Ground-state bootstrap of a pair of double wells

On the whole of ℝ², with ħ = 1, H = ½(p_x² + p_y²) + V and
  V = −(x² + y²) + 0.1(x⁴ + y⁴) + 2x²y² − 0.1(x + y).
Bound the ground energy E₀ on both sides.

Bounds, including derived ones, are rounded outwards (lower ones down, upper ones up). Widths, growth factors and percentages come from the printed numbers, and keep two significant digits.

Expanded, V = 0.1x⁴ + 2x²y² + 0.1y⁴ − x² − y² − 0.1x − 0.1y. The ground state is invariant under (x, y) → (y, x). The partial derivatives of V are
  V_x = 0.4x³ + 4xy² − 2x − 0.1
  V_y = 4x²y + 0.4y³ − 2y − 0.1
Stationarity, ⟨[H, O]⟩ = 0, gives
  O = xp_x: ⟨p_x²⟩ = 0.4⟨x⁴⟩ + 4⟨x²y²⟩ − 2⟨x²⟩ − 0.1⟨x⟩
  O = p_x: 0.4⟨x³⟩ + 4⟨xy²⟩ − 2⟨x⟩ − 0.1 = 0
So E₀ = ⟨ε⟩, with ε = 0.3x⁴ + 6x²y² + 0.3y⁴ − 2x² − 2y² − 0.15x − 0.15y.

Every state has ⟨O†O⟩ ≥ 0, and the ground state also has ⟨O†[H, O]⟩ ≥ 0, as O cannot lower its energy. For O = ∂_x + W, with a polynomial W, these are ⟨P⟩ ≥ 0 and ⟨N⟩ ≥ 0, where
  P = xV_x + W² − W_x, N = ½V_xx − 2WV_x + 0.5|∇W|², and likewise in the other variables.

From below:
  O = ∂_x − 0.1 + 0.2x + 0.2xy: P₁ = 0.4x⁴ + 4.04x²y² + 0.08x²y − 1.96x² − 0.04xy − 0.14x − 0.2y − 0.19
  O = ∂_y − 0.1 + 0.2y + 0.2xy: P₂ = 4.04x²y² + 0.4y⁴ + 0.08xy² − 0.04xy − 1.96y² − 0.2x − 0.14y − 0.19
  ε − 0.5P₁ − 0.5P₂ = 0.1x⁴ + 1.96x²y² + 0.1y⁴ − 0.04x²y − 0.04xy² − 1.02x² + 0.04xy − 1.02y² + 0.02x + 0.02y + 0.19
This equals −2.54 + vᵀGv, where the positive pivots of G's Gaussian elimination show that it is a sum of squares:
  v = (y², xy, x², y, x, 1), G = [0.1, 0, 0.0988, 0, −0.00193, −0.513; 0, 1.7624, 0, −0.01807, −0.0181, 0.02; 0.0988, 0, 0.1, −0.0019, 0, −0.513; 0, −0.01807, −0.0019, 0.006, 0, 0.01; −0.00193, −0.0181, 0, 0, 0.006, 0.01; −0.513, 0.02, −0.513, 0.01, 0.01, 2.73], pivots ≈ 0.10, 1.8, 0.0024, 0.0043, 0.0038, 0.072
Hence E₀ ≥ −2.54.

From above:
  O = ∂_x + 2x: N₃ = −1.6x⁴ − 16x²y² + 8.6x² + 2y² + 0.4x + 1
  O = ∂_y + 2y: N₄ = −16x²y² − 1.6y⁴ + 2x² + 8.6y² + 0.4y + 1
  −ε − 0.19N₃ − 0.19N₄ = 0.004x⁴ + 0.08x²y² + 0.004y⁴ − 0.014x² − 0.014y² + 0.074x + 0.074y − 0.38
This equals −0.55 + vᵀGv:
  v = (y², xy, x², y, x, 1), G = [0.004, 0, 0.0019, 0, −0.0043, −0.017; 0, 0.0762, 0, 0.0043, 0.004, −0.009; 0.0019, 0, 0.004, −0.004, 0, −0.017; 0, 0.0043, −0.004, 0.02, 0.009, 0.037; −0.0043, 0.004, 0, 0.009, 0.02, 0.037; −0.017, −0.009, −0.017, 0.037, 0.037, 0.17], pivots ≈ 0.0040, 0.076, 0.0031, 0.015, 0.0049, 0.020
Hence E₀ ≤ 0.55.

Give weight 1 to x and y and weight 2 to each momentum. Both conditions, for all O up to a total weight, and stationarity, for products of two such O, form a semidefinite program in the moments. Its least and greatest ⟨H⟩ bound E₀, and its duals are checked exactly. The width between the bounds is relative to the zero-point energy, E₀ − min V ≈ 2.48.

constraints | free moments | lower | upper | width | seconds
⟨V⟩ with position moments only | 8 | −2.7252 | none | — | 0.02
weight 2, without ⟨O†[H, O]⟩ ≥ 0 | 7 | −2.41 | none | — | 0.02
weight 2 (8 operators) | 10 | −2.41 | 0.45 | 1.2 | 0.04
weight 3 (16 operators) | 20 | −0.40 | 0.36 | 0.31 | 0.07
weight 4 (30 operators) | 30 | −0.260 | 0.16 | 0.17 | 0.2
weight 5 (50 operators) | 48 | −0.2443 | −0.181 | 0.026 | 0.8
weight 6 (80 operators) | 65 | −0.243256 | −0.2414 | 7.5×10⁻⁴ | 2
weight 7 (120 operators) | 93 | −0.2432156 | −0.243191 | 9.9×10⁻⁶ | 11
weight 8 (175 operators) | 119 | −0.24321416 | −0.24321397 | 7.7×10⁻⁸ | 45

Trial states give E₀ ≤ 0.04 (Hartree product) and E₀ ≤ −0.24321410 (44 oscillator states a variable). The bootstrap's upper bound passes the first at weight 5.

With constraints left out at weight 6, each bound's distance from the opposite end of the best interval, [−0.24321416, −0.24321410], grows by the factor in brackets:

restriction | lower | upper
momenta appear in no product | −0.44 (×4700) | 0.44 (×380)
no product of two momenta | −0.2456 (×57) | 0.06 (×170)
no O above weight 2 mixes variables | −0.44 (×4700) | 0.38 (×340)
⟨O†O⟩ only without momenta | −0.24391 (×17) | −0.208 (×19)
⟨O†O⟩ only to weight 5 | −0.24343 (×5.2) | −0.227 (×8.9)

The same constraints bound other means. The further columns are uncertified.

mean of | certified at weight 6 | a loose optimum at weight 2, without ⟨O†[H, O]⟩ ≥ 0 | Hartree product state
x | [0.4456, 0.4494] | 0.0089 | 1.34
x² | [1.1533, 1.1556] | 2.55 | 2.57
xy | [0.02223, 0.02286] | 0 within 10⁻⁴ | 0.016
x⁴ | [3.897, 3.911] | 12.98 | 10.18
p_x² | [0.6514, 0.6542] | 0.098 | 0.56

The covariance of x and y is in [−0.1798, −0.1756], so they are anticorrelated. O = x − y + 0.09x² − 0.09y² − 0.04x³ + 0.17x²y − 0.17xy² + 0.04y³ has zero mean, ⟨O[H, O]⟩ ≤ 0.709 and ⟨O²⟩ ≥ 1.9657, so E₁ − E₀ ≤ 0.361 (diagonalization gives 0.335). A Gaussian with variances 0.16 and 0.35, centred at (0.01, 1.6), gives E₀ ≤ 0.077, above the best upper bound by 13% of the zero-point energy.